Completing the square for Li₄H₄¹⁵⁺ as a piece of the face-centred cubic lattice

Nuclei 1–8, of charges 3, 1, 3, 1, 1, 3, 1, 3, are fixed at (0,0,1), (0,1,0), (0,2,1), (1,0,0), (1,2,0), (2,0,1), (2,1,0) and (2,2,1), in units of 0.6/√2. An electron in ℝ³, at distances r₁, …, r₈ from them, has H = −½Δ − 3/r₁ − 1/r₂ − 3/r₃ − 1/r₄ − 1/r₅ − 3/r₆ − 1/r₇ − 3/r₈ in atomic units. We bound its ground energy E from below by an inequality that holds point by point.

Bounds are rounded outwards (lower ones down, upper ones up), and the proved floor on W also leaves a small margin. Gaps, and the percentages of them closed, come from the printed numbers.

For any real vector field F, ‖∇ψ + Fψ‖² ≥ 0 shows that E is at least the infimum of W = V + ½div F − ½|F|², V being H's potential. With unit vectors uᵢ pointing away from the nuclei, div uᵢ = 2/rᵢ. So F = 3u₁ + u₂ + 3u₃ + u₄ + u₅ + 3u₆ + u₇ + 3u₈ cancels V exactly, but reaches |F| = 16 far away and proves only E ≥ −128.

The point group C₄v makes the sites within {1,3,6,8} and {2,4,5,7} equivalent. The distances are
site | to 1 | to 2 | to 3 | to 4 | to 5 | to 6 | to 7 | to 8
1 | 0 | 0.6 | 0.849 | 0.6 | 1.04 | 0.849 | 1.04 | 1.2
2 | 0.6 | 0 | 0.6 | 0.6 | 0.6 | 1.04 | 0.849 | 1.04

Keep those cusps but let F = Σ fᵢuᵢ weaken with tᵢ = rᵢ/(rᵢ + 0.6). Then V + ½div F = Σ [(fᵢ − Zᵢ)/rᵢ + ½uᵢ·∇fᵢ], Zᵢ being the charges. Tuning the coefficients, and then searching among round ones nearby, gives
f₁ = 3 − 4.6t₁ − 9.1t₁² + 1.6t₁(t₂+t₄) + 6.6t₁(t₃+t₆) − 0.6t₁(t₅+t₇) − 4.2t₁t₈,
f₂ = 1 − 2.9t₂ − 4.3t₂² + 1.9t₂(t₁+t₃) + 1.2t₂(t₄+t₅) + 0.3t₂(t₆+t₈) + 0.7t₂t₇,
and the others by symmetry. Far away every t is 1, so Σ fᵢ = 4×0.3 + 4×1.3 = 6.4 and W = −20.48. At some nearer points, in floating point, with W from the two rounded columns before it:
point | all tᵢ | all fᵢ | V + ½div F | ½F² | W
centroid | 0.51 0.44 0.51 0.44 0.44 0.51 0.44 0.51 | 1.06 0.49 1.06 0.49 0.49 1.06 0.49 1.06 | −22.731 | 0.149 | −22.880
midway 1–2 | 0.33 0.33 0.53 0.46 0.57 0.60 0.60 0.64 | 2.23 0.78 0.53 0.42 0.20 0.20 0.17 1.06 | −20.491 | 2.027 | −22.518
midway 2–4 | 0.46 0.33 0.57 0.33 0.53 0.57 0.53 0.62 | 1.38 0.80 0.65 0.80 0.30 0.65 0.30 0.87 | −19.464 | 2.904 | −22.368
midway 1–3 | 0.41 0.41 0.41 0.55 0.55 0.61 0.61 0.61 | 1.62 0.59 1.62 0.23 0.23 0.64 0.18 0.64 | −21.030 | 1.672 | −22.702
midway 2–7 | 0.55 0.41 0.55 0.41 0.41 0.55 0.41 0.55 | 0.89 0.60 0.89 0.60 0.60 0.89 0.60 0.89 | −20.443 | 2.128 | −22.571
At a nucleus W stays finite, but can depend on the direction of approach: −20.21 ± 0.66 at 1 and −20.19 ± 1.68 at 2. The lowest value that a search finds is −22.950, at the distances 0.83, 1.1, 1.1, 0.75, 1.1, 0.24, 0.75, 0.83 from the nuclei. Points prove nothing between them, so interval arithmetic covers space, up to symmetry, with about 100000 boxes, and proves W ≥ −22.96 in all of them and beyond. Hence E ≥ −22.96.

W is concave in the coefficients, so tuning them is a convex problem. The proved floors below come from unrounded coefficients, tuned with a penalty on their size and a margin far away to spare boxes; the last column is the optimum without those, on sample points and uncertified. If ten million boxes give no proof, the penalty is raised, and the table counts only the last try. Gaps are measured from the top of −22.456 ≤ E ≤ −22.437, which 15 Sturmian shells give in 1.7 s.
terms in fᵢ | coefficients | E ≥ | gap/(−E) | boxes | time | optimum
tᵢ | 2 | −33.8 | 51% | 2000 | 0.5 s | −33.6
up to tᵢ² | 4 | −30.5 | 36% | 4000 | 0.2 s | −30.2
up to tᵢ⁴ | 8 | −24.8 | 11% | 40000 | 0.4 s | −24.8
up to tᵢ², tᵢtⱼ | 12 | −22.9 | 2.1% | 300000 | 2.6 s | −22.86
up to tᵢ³, tᵢtⱼ | 14 | −22.62 | 0.82% | 2000000 | 14 s | −22.62
up to tᵢ⁴, tᵢtⱼ, tᵢ²tⱼ, tᵢtⱼ² | 32 | −22.57 | 0.59% | 4000000 | 34 s | −22.53

From the optimum −30.2, two more powers of tᵢ close 70% of the gap, and the products tᵢtⱼ instead close 95%. Leaving out one product and its symmetric partners lowers the optimum −22.86 to −23.20 for t₁t₃ (0.849 apart), −22.98 for t₁t₈ (1.2 apart) and −22.96 for t₁t₂ (0.6 apart), but widens the fourth row's optimal gap by under a fifth for t₁t₅ (1.04 apart), t₂t₄ (0.6 apart) or t₂t₇ (0.849 apart).